The head of the 1 ← 0 band of ¹¹⁵In¹⁸O

For the ²Σ⁺ state of ¹¹⁵In¹⁸O, with electron spin ignored, let ρ = r/(1.928 Å) > 0 be the scaled bond length and z = 1 − 1/ρ. At rotational quantum number J, in cm⁻¹,

H_J = 0.2914(−d²/dρ² + J(J + 1)/ρ²) + V, V = 282400z² − 460000z³ + 135000z⁴ − 204000z⁵ + 5200000z⁶.

The constant B = 0.2914 belongs to the reduced mass 15.562 u. V was fitted to CCSD(T)/def2-TZVPP energies from 1.72 to 2.34 Å (rms error 3 cm⁻¹ about its unrounded minimum) and made to keep a single well outside that range; the rounded numbers define H_J.

Its eigenvalues are E(v, J), v = 0, 1, …. The R branch has lines R(J) = E(1, J + 1) − E(0, J). Find a J at which they stop rising and turn back, and prove it. All claims are about this model, not about experiment.

Bounds, including derived ones, are rounded outwards (lower ones down, upper ones up). Widths come from the rounded bounds, not all of which are printed.

An uncertified grid solution has rotational constants B₀ = 0.290231 and B₁ = 0.287895. With m = J + 1 the lines are then near 566.71 + 0.578126m − 0.002336m², highest at J ≈ 122.7. The centrifugal term −4Dm³, with D = 0.2914²/282400 = 3.01×10⁻⁷, moves this to 112.7, and the grid's own lines peak at J = 111. A proof needs opposite signs for

R(111) − R(110) = E(1, 112) − E(1, 111) − E(0, 111) + E(0, 110),
R(112) − R(111) = E(1, 113) − E(1, 112) − E(0, 112) + E(0, 111).

Upper bounds alone decide neither. Sharp lower bounds up to v = 1 need a rough one on v = 2. Sturm's theorem gives V ≥ 185000(z + 0.004)² − 9 on z < 1. This Kratzer potential has the exact levels 185000·1.004²·(1 − g/n²) − 9, with g = 185000/0.2914 = 634866.163 and n = v + ½ + √(g + (J + ½)²). Hence E(2, 110) ≥ 4641.8 (n = 806.910600), E(2, 111) ≥ 4704 (n = 807.048577), E(2, 112) ≥ 4766.7 (n = 807.187774) and E(2, 113) ≥ 4829.9 (n = 807.328189).

At J = 112, the 2 functions ρ^(953.1 + k) exp(−936ρ), k = 0, 1, have Ritz values θ = 3910.68, 4447.94, rounded up. The residuals (H − θᵢ)φᵢ of the Ritz vectors have the Gram matrix

G ≈ [167.7, −75.22; −75.22, 640.6].

The distances to 4766.7 are d = 856.0, 318.8. Lehmann's lower bounds are the eigenvalues of the matrix form of Temple's formula,

θᵢδᵢⱼ − Gᵢⱼ/√(dᵢdⱼ) ≈ [3910.47, 0.14; 0.14, 4445.93],

namely E(0, 112) ≥ 3910.47 and E(1, 112) ≥ 4445.92.

The table's first two rows take their upper bounds from ρ^953.1 to ρ^954.1, times exp(−936ρ), and each later row adds one power at either end. Widths of enclosures are relative to 2B = 0.5828, the spacing of lines near the band's origin. Bounds that are not printed are kept to 7 decimals. Lehmann's times leave out optimizing the Kratzer potential and the exponents.

lower bounds | width of E(0, 112) | width of E(1, 112) | R(111) − R(110) | R(112) − R(111) | time
Kratzer | 8190% | 22700% | [−180, 181] | [−180, 181] | 200 ms
Lehmann, 2 functions | 36% | 347% | [−2.3, 2.3] | [−2.3, 2.3] | 20 ms
Lehmann, 4 functions | 0.55% | 335% | [−2.0, 2.0] | [−2.0, 2.0] | 20 ms
Lehmann, 6 functions | 0.039% | 0.69% | [0.0008, 0.0095] | [−0.0048, 0.0037] | 30 ms
Lehmann, 8 functions | 6.9×10⁻⁵% | 0.0071% | [0.005098, 0.005172] | [−0.000607, −0.000510] | 30 ms
Lehmann, 10 functions | 1.7×10⁻⁵% | 0.00091% | [0.005134, 0.005145] | [−0.000559, −0.000547] | 40 ms
Lehmann, 12 functions | 1.7×10⁻⁵% | 3.4×10⁻⁵% | [0.0051392, 0.0051397] | [−0.0005533, −0.0005528] | 50 ms

Both signs are first decided with 8 functions. The last row gives

J | E(0, J) | E(1, J + 1) | R(J)
110 | [3784.5086952, 3784.5086953] | [4384.7804403, 4384.7804404] | [600.2717450, 600.2717452]
111 | [3847.2712157, 3847.2712158] | [4447.5481002, 4447.5481004] | [600.2768844, 600.2768847]
112 | [3910.5682795, 3910.5682796] | [4510.8446110, 4510.8446111] | [600.2763314, 600.2763316]

So the R branch of ¹¹⁵In¹⁸O turns back at J = 111, about 33.6 cm⁻¹ above the band's origin. The rigid estimate 122.7 is 12 lines too late, and the corrected one, 112.7, is 2 lines too late.

Gaps and ratios use the printed bounds unless stated. Intermediate decimals and uncertified values are each rounded from full precision, but the formula for the lines and both estimates of J use the printed constants.